Ising model on the Cairo pentagonal lattice, with J₁, J₂, J₃, Y and h

The infinite Cairo pentagonal lattice has sites (0,0), (4,4) of type A and (1,−3), (−3,−1), (3,1), (−1,3) of type B, repeated with periods (8,0) and (0,8), with metric R² = x² + y². Each site has a spin σ = ±1, and H = Σ J σᵢσⱼ + Σ Y σᵢσⱼσₖσₗ − Σ h σᵢ, counting each pair once, with couplings labelled by symmetry class. Y acts on every image of the 4-site cluster (0,0), (3,1), (−1,3), (1,5) (4/3 per site).

class | R² | example | pairs per site
1 | 8 | (5,−1) to (3,1), B–B | 1/3
2 | 10 | (0,0) to (3,1), A–B | 4/3
3 | 20 | (3,1) to (−1,3), B–B | 4/3

Bound the ground-state energy per site, E₀, for (J₁, J₂, J₃, Y, h) = (8, 1, 1, 2, 1), (6, −3, 1, 1, 1) and (6, 2, 2, 1, 1).

With spatial averages M = ⟨σ⟩, C = ⟨σᵢσⱼ⟩ and U = ⟨σᵢσⱼσₖσₗ⟩, the energy per site is E = (1/3)J₁C₁ + (4/3)J₂C₂ + (4/3)J₃C₃ + (4/3)YU − (1/3)hM_A − (2/3)hM_B. An inequality that holds in every state of a small cluster can be averaged over all the cluster's symmetry images. That makes it a linear constraint on these moments in any configuration, periodic or not. Below, a, b, c, … are the values on a cluster's sites, in order, and brackets give the classes of their pairs. Each step adds a constraint that the last optimum violates, and minimizes E again. The steps were picked from a wider search, with the final certificate known.

For (8, 1, 1, 2, 1), E = −(1/3)M_A − (2/3)M_B + (8/3)C₁ + (4/3)C₂ + (4/3)C₃ + (8/3)U. Term by term, E ≥ −9 at the moments (M_A, M_B, C₁, C₂, C₃, U) = (1, 1, −1, −1, −1, −1).
On the pair a (5,−1), b (3,1) [types BB; in class 1], L₁ = ⟨(1−a)(1−b)⟩ = 1 − 2M_B + C₁ ≥ 0. It was −2 at the last optimum; now linear programming gives E ≥ −25/3 at (1, 0, −1, −1, −1, −1).
On (0,0), (3,1) [types AB; in class 2], L₂ = ⟨(1−a)(1−b)⟩ = 1 − M_A − M_B + C₂ ≥ 0. It was −1; now E ≥ −8 at (0, 0, −1, −1, −1, −1).
On the triangle a (3,1), b (−1,3), c (1,5) [types BBB; bc in class 1; ab, ac in 3], ⟨(a+b+c)²⟩ = 3 + 2C₁ + 4C₃ ≥ 1, as the sum is odd, so L₃ = 1 + C₁ + 2C₃ ≥ 0. It was −2; now E ≥ −20/3 at (0, 0, −1, −1, 0, −1).
On (0,0), (3,1), (−1,3) [types ABB; ab, ac in 2; bc in 3], (a+b+c)² ≥ 1 gives L₄ = 1 + 2C₂ + C₃ ≥ 0. It was −1; now E ≥ −37/6 at (1/2, 0, −1, −1/2, 0, −1).
On a (0,0), b (3,1), c (−1,3), d (1,5) [types ABBB], add these lines, whose means follow the arrows:
  cd → C₁
  ab → C₂
  abcd → U
Over 2⁴ states the least sum is −1, so L₅ = 1 + C₁ + C₂ + U ≥ 0. It was −3/2; now E ≥ −13/3 at (1, 0, −1, 1, 0, −1).
On the sites of L₂, L₆ = ⟨(1−a)(1+b)⟩ = 1 − M_A + M_B − C₂ ≥ 0. It was −1; now E ≥ −37/9 at (1, 1/3, −1/3, 1/3, −1/3, −1).
The certificate is E + 37/9 = (4/9)L₁ + (2/3)L₃ + (14/9)L₅ + (2/9)L₆ + (1/9)(1 − M_A) + (10/9)(1 + U), in which no term is negative. From above, a search of periodic cells suggests σ = −1 only where y ≡ 1 mod 6 (18-site cell). Per cell 4 of 6, 8 of 24 and 16 of 24 pairs are antiparallel, which matches the optimum, so E₀ = −37/9.
Relative to the ordering energy (a uniformly random configuration’s energy minus this one’s), 37/9, the gap went 119%, 103%, 95%, 62%, 50%, 5.4%, 0, and dropping one constraint reopens it to 22% (L₁), 30% (L₃), 50% (L₅) or 5.4% (L₆). For general couplings the multipliers are (J₁ − 4J₂ − 2J₃ + 2h)/9 on L₁, 2J₃/3 on L₃, (2J₁ + 4J₂ − 4J₃ − 2h)/9 on L₅, (2J₁ − 8J₂ − 4J₃ − 2h)/9 on L₆, (8J₂ + 4J₃ + 5h − 2J₁)/9 on (1 − M_A) and (4J₃ + 12Y + 2h − 2J₁ − 4J₂)/9 on (1 + U). Varying J₂ alone, the proof holds for 7/8 ≤ J₂ ≤ 5/4.

For (6, −3, 1, 1, 1), E = −(1/3)M_A − (2/3)M_B + 2C₁ − 4C₂ + (4/3)C₃ + (4/3)U. With L₁ to L₆, E ≥ −22/3 at (0, 0, −1, 1, 0, −1).
On the sites of L₄, (b+c−a)² ≥ 1 gives L₇ = 1 − 2C₂ + C₃ ≥ 0. It was −1; now E ≥ −6 at (0, 0, −1, 1, 1, −1).
On the sites of L₃, (b+c−a)² ≥ 1 gives L₈ = 1 + C₁ − 2C₃ ≥ 0. It was −2; now E ≥ −5 at (3/5, 1/5, −3/5, 3/5, 1/5, −1).
On the sites of L₅, add:
  −ac → −C₂
  −bd → −C₃
  abcd → U
Over 2⁴ states the least sum is −1, so L₉ = 1 − C₂ − C₃ + U ≥ 0. It was −4/5; now E ≥ −29/6 at (1/2, 0, −1, 1/2, 0, −1/2).
The certificate is E + 29/6 = (1/2)L₁ + (9/8)L₅ + (1/3)L₆ + (55/24)L₇ + (3/8)L₈ + (5/24)L₉. Take σ = −1 only at (−3,−1), (3,1), (7,3), (4,4), (1,5), with periods (8,8), (8,−8) (12-site cell). Per cell 4 of 4, 4 of 16 and 8 of 16 pairs are antiparallel, which matches the optimum, so E₀ = −29/6.
Relative to the ordering energy, 29/6, the gap went 52%, 24%, 3.4%, 0, and dropping one constraint reopens it to 14% (L₁), 3.4% (L₆), 24% (L₇) or 3.4% (L₉). Dropping just L₅ or L₈ costs nothing. The simpler choice of σ = −1 only where y ≡ 1 mod 4 (6-site cell) has moments (1, 0, −1, 0, 0, 0), so the certificate's nonzero terms are L₇ = 1 and L₉ = 1, and it lies (55/24)·1 + (5/24)·1 = 5/2 above the lower bound.

For (6, 2, 2, 1, 1), E = −(1/3)M_A − (2/3)M_B + 2C₁ + (8/3)C₂ + (8/3)C₃ + (4/3)U. With L₁ to L₉, E ≥ −53/15 at (1/5, 3/5, 1/5, −1/5, −3/5, −1).
On (3,1), (−1,3) [types BB; in class 3], L₁₀ = ⟨(1−a)(1−b)⟩ = 1 − 2M_B + C₃ ≥ 0. It was −4/5; now E ≥ −17/5 at (3/5, 1/5, 1/5, −1/5, −3/5, −1).
On the sites of L₅, add:
  ac → C₂
  bd → C₃
  abcd → U
Over 2⁴ states the least sum is −1, so L₁₁ = 1 + C₂ + C₃ + U ≥ 0. It was −4/5; now E ≥ −29/9 at (1/3, 1/3, −1/3, −1/3, −1/3, −1/3).
On a (5,−1), b (0,0), c (3,1), d (−1,3), e (1,5) [types BABBB], add:
  3de → 3C₁
  4bd + 3bc → 7C₂
  3(cd + ce) → 6C₃
  2be − 2ab → 0, in a further class 4, with R² = 26
  ae − ad → 0, in a further class 7, with R² = 52
  3bcde → 3U
Over 2⁵ states the least sum is −5, so L₁₂ = 5 + 3C₁ + 7C₂ + 6C₃ + 3U ≥ 0. It was −4/3; now E ≥ −26/9 at (2/3, 1/3, −1/3, 0, −1/3, −2/3).
On a (1,−3), b (−3,−1), c (0,0), d (−5,1), e (3,1), f (−1,3), g (1,5) [types BBABBBB], add:
  −c → −M_A
  −(a + f + g) − 2e → −5M_B
  bd + fg → 2C₁
  ac + bc + ce + cf → 4C₂
  2df + ae + bf + ef + eg → 6C₃
  dg − ad → 0, in class 7
  bcdf → U
Over 2⁷ states the least sum is −5, so L₁₃ = 5 − M_A − 5M_B + 2C₁ + 4C₂ + 6C₃ + U ≥ 0. It was −2/3; now E ≥ −43/15 at (3/5, 1/5, −3/5, −1/5, −1/5, −1/5).
The certificate is E + 43/15 = (1/10)L₁ + (3/10)L₂ + (8/15)L₃ + (3/5)L₅ + (7/30)L₁₂ + (1/30)L₁₃. Take σ = −1 only where 4x + 3y ≡ 0, 3, 9, 17, 19, 20, 21, 23, 31, 37 mod 40 (30-site cell). Per cell 8 of 10, 24 of 40 and 24 of 40 pairs are antiparallel, which matches the optimum, so E₀ = −43/15.
Relative to the ordering energy, 43/15, the gap went 23%, 19%, 12%, 0.78%, 0, and dropping one constraint reopens it to 1.7% (L₁), 4.7% (L₂), 13% (L₃), 13% (L₅), 8.5% (L₁₂) or 0.78% (L₁₃). As C₁ = −3/5 + (4/5)L₁ + (2/5)L₂ + (3/5)L₃ − (1/5)L₅ + (1/5)L₁₂ − (2/5)L₁₃, any configuration within ε of E₀ has −3/5 − 12ε ≤ C₁ ≤ −3/5 + 8ε.

The searches whose results were kept took 0.4 s.